Order of two Bloch levels at X in a simple cubic lattice with space group Pm3̄m

A particle in the infinite continuum has H = −∇² + V, with

V = −0.5 C₁ + 0.8 C₂
C₁ = cos x + cos y + cos z
C₂ = cos x cos y cos z

Lengths are in units of a/2π and energies of (2πħ/a)²/2m, for a cube of side a. Reciprocal vectors G = (h, j, l) have integer entries, and |G|² = h² + j² + l².

At Bloch vector k = (1/2, 0, 0), sector A is even under (x, y, z) → (x, −y, z) and (x, z, y), and odd under (−x, y, z). Sector B is even under (−x, y, z), (x, −y, z) and (x, −z, −y). Bound their lowest levels, E_A and E_B, and Δ = E_B − E_A.

Bounds are rounded outwards (lower ones down, upper ones up). Percentages, and bounds on Δ for this V, come from the printed numbers.

Term by term V ≥ −(0.5×3 + 0.8×1) = −2.3, and subdividing the cell proves V ≥ v = −1.31.

Sector A has symmetrized waves of kinetic energy 0.25, 1.25, 2.25, …, of which nine are needed.

function | kinetic energy t | mean square
f₁ = sin(x/2) | 0.25 | 1/2
f₂ = sin(x/2) cos y + sin(x/2) cos z | 1.25 | 1/2
f₃ = sin(3x/2) | 2.25 | 1/2
f₄ = sin(x/2) cos y cos z | 2.25 | 1/8
f₅ = sin(3x/2) cos y + sin(3x/2) cos z | 3.25 | 1/2
f₆ = sin(3x/2) cos y cos z | 4.25 | 1/8
f₇ = sin(x/2) cos 2y + sin(x/2) cos 2z | 4.25 | 1/2
f₈ = sin(x/2) cos 2y cos z + sin(x/2) cos y cos 2z | 5.25 | 1/4
f₉ = sin(3x/2) cos 2y cos z + sin(3x/2) cos y cos 2z | 7.25 | 1/4

C₁f₁ = −(1/2) f₁ + f₂ + (1/2) f₃
C₂f₁ = −(1/2) f₄ + (1/2) f₆
Vf₁ = 0.25 f₁ − 0.5 f₂ − 0.25 f₃ − 0.4 f₄ + 0.4 f₆
C₁f₂ = f₁ − (1/2) f₂ + 2 f₄ + (1/2) f₅ + (1/2) f₇
C₂f₂ = −(1/4) f₂ + (1/4) f₅ − (1/4) f₈ + (1/4) f₉
Vf₂ = −0.5 f₁ + 0.05 f₂ − f₄ − 0.05 f₅ − 0.25 f₇ − 0.2 f₈ + 0.2 f₉

So f₁ has energy θ = 0.25 + 0.25 = 0.5, and squared couplings (after normalization) w₂ = 0.5² = 0.25, w₃ = 0.25² = 0.0625, w₄ = 0.4²/4 = 0.04 and w₆ = 0.4²/4 = 0.04. Orthogonal to f₁ and f₂, H ≥ t + v ≥ 2.25 − 1.31 = 0.94. So E = 0.006 is a lower bound if the Schur complement of H − E on f₁ and f₂ is nonnegative. Each other function lowers that by at most the product of its couplings over t + v − E, which leaves 1/2 × [[a, b], [b, c]], with
a = 0.494 − 0.1025/0.934 − 0.04/2.934 ≥ 0.3706
c = 1.294 − 0.25/0.934 − 0.0025/1.934 − 0.0625/2.934 − 0.02/3.934 − 0.02/5.934 ≥ 0.9952
|b| = |−0.5 − 0.1/0.934| ≤ 0.6071
As a > 0 and ac ≥ b², E_A ≥ 0.006. From above, f₁ + u f₂ has energy (0.5 − u + 1.3 u²)/(1 + u²), and u = 0.48 gives E_A ≤ 0.260.

Sector B starts at t = 0.25, 1.25, 2.25, …, of which nine are needed.

function | t | mean square
g₁ = cos(x/2) | 0.25 | 1/2
g₂ = cos(x/2) cos y + cos(x/2) cos z | 1.25 | 1/2
g₃ = cos(3x/2) | 2.25 | 1/2
g₄ = cos(x/2) cos y cos z | 2.25 | 1/8
g₅ = cos(3x/2) cos y + cos(3x/2) cos z | 3.25 | 1/2
g₆ = cos(3x/2) cos y cos z | 4.25 | 1/8
g₇ = cos(x/2) cos 2y + cos(x/2) cos 2z | 4.25 | 1/2
g₈ = cos(x/2) cos 2y cos z + cos(x/2) cos y cos 2z | 5.25 | 1/4
g₉ = cos(3x/2) cos 2y cos z + cos(3x/2) cos y cos 2z | 7.25 | 1/4

C₁g₁ = (1/2) g₁ + g₂ + (1/2) g₃
C₂g₁ = (1/2) g₄ + (1/2) g₆
Vg₁ = −0.25 g₁ − 0.5 g₂ − 0.25 g₃ + 0.4 g₄ + 0.4 g₆
C₁g₂ = g₁ + (1/2) g₂ + 2 g₄ + (1/2) g₅ + (1/2) g₇
C₂g₂ = (1/4) g₂ + (1/4) g₅ + (1/4) g₈ + (1/4) g₉
Vg₂ = −0.5 g₁ − 0.05 g₂ − g₄ − 0.05 g₅ − 0.25 g₇ + 0.2 g₈ + 0.2 g₉

Here θ = 0.25 − 0.25 = 0, and w₂ = 0.5² = 0.25, w₃ = 0.25² = 0.0625, w₄ = 0.4²/4 = 0.04 and w₆ = 0.4²/4 = 0.04. Keeping g₁ and g₂, with E = −0.243 below 2.25 − 1.31:
a = 0.243 − 0.1025/1.183 − 0.04/3.183 ≥ 0.1437
c = 1.443 − 0.25/1.183 − 0.0025/2.183 − 0.0625/3.183 − 0.02/4.183 − 0.02/6.183 ≥ 1.2028
|b| = |−0.5 + 0.1/1.183| ≤ 0.4155
As a > 0 and ac ≥ b², E_B ≥ −0.243. From above, g₁ + u g₂ has energy (−u + 1.2 u²)/(1 + u²), and u = 0.36 gives E_B ≤ −0.181.

So far −0.503 ≤ Δ ≤ −0.187, which already puts B lower. Now let P project on a sector's n functions of least kinetic energy, listed above or not. Ritz's upper bound ignores the rest. Schur's lower bound keeps the couplings to them, but lowers V to −1.31 among them. Aronszajn's lowers W = V + 1.31 ≥ 0 to WP(PWP)⁻¹PW, and also bounds the second level, which Temple's inequality needs.

sector | n | Ritz (upper) | Schur | Aronszajn | Temple | (upper − best lower)/splitting | time
A | 1 | 0.50 | −0.38 | −0.25 | −4.09 | 201% | 4 ms
A | 4 | 0.173 | 0.150 | 0.151 | 0.114 | 5.9% | 4 ms
A | 10 | 0.1581 | 0.1568 | 0.1568 | 0.1515 | 0.35% | 4 ms
A | 22 | 0.1570156 | 0.1570110 | 0.1570111 | 0.1569672 | 0.0012% | 4 ms
B | 1 | 0.00 | −0.57 | −0.44 | −0.93 | 118% | 13 ms
B | 4 | −0.204 | −0.223 | −0.221 | −0.250 | 4.5% | 5 ms
B | 10 | −0.21616 | −0.21697 | −0.21693 | −0.22026 | 0.21% | 5 ms
B | 22 | −0.2168284 | −0.2168309 | −0.2168309 | −0.2168547 | 0.00067% | 5 ms

Hence −0.3738465 ≤ Δ ≤ −0.3738395, and B is lower. Among all the levels at this k (uncertified), E_A is band 2 and E_B is band 1.

First-order perturbation theory gives Δ = −0.5. Second order gives 0.5 − 0.25/1 − 0.1025/2 − 0.04/4 ≈ 0.1888 for A, which is provably too high, by about 8.5% of |Δ|. For B it gives 0 − 0.25/1 − 0.1025/2 − 0.04/4 ≈ −0.3113, which is provably too low, by about 25% of |Δ|.

By Hellmann–Feynman, ⟨C⟩ is a level's slope in that term's amplitude. The means in the converged states are uncertified, and the last column is proved.

term | mean in f₁ | in state A | in g₁ | in state B | Δ without the term
C₁ | −1/2 | 0.57 | 1/2 | 1.20 | [−0.000001, 0.000001]
C₂ | 0 | −0.14 | 0 | −0.01 | [−0.493, −0.492]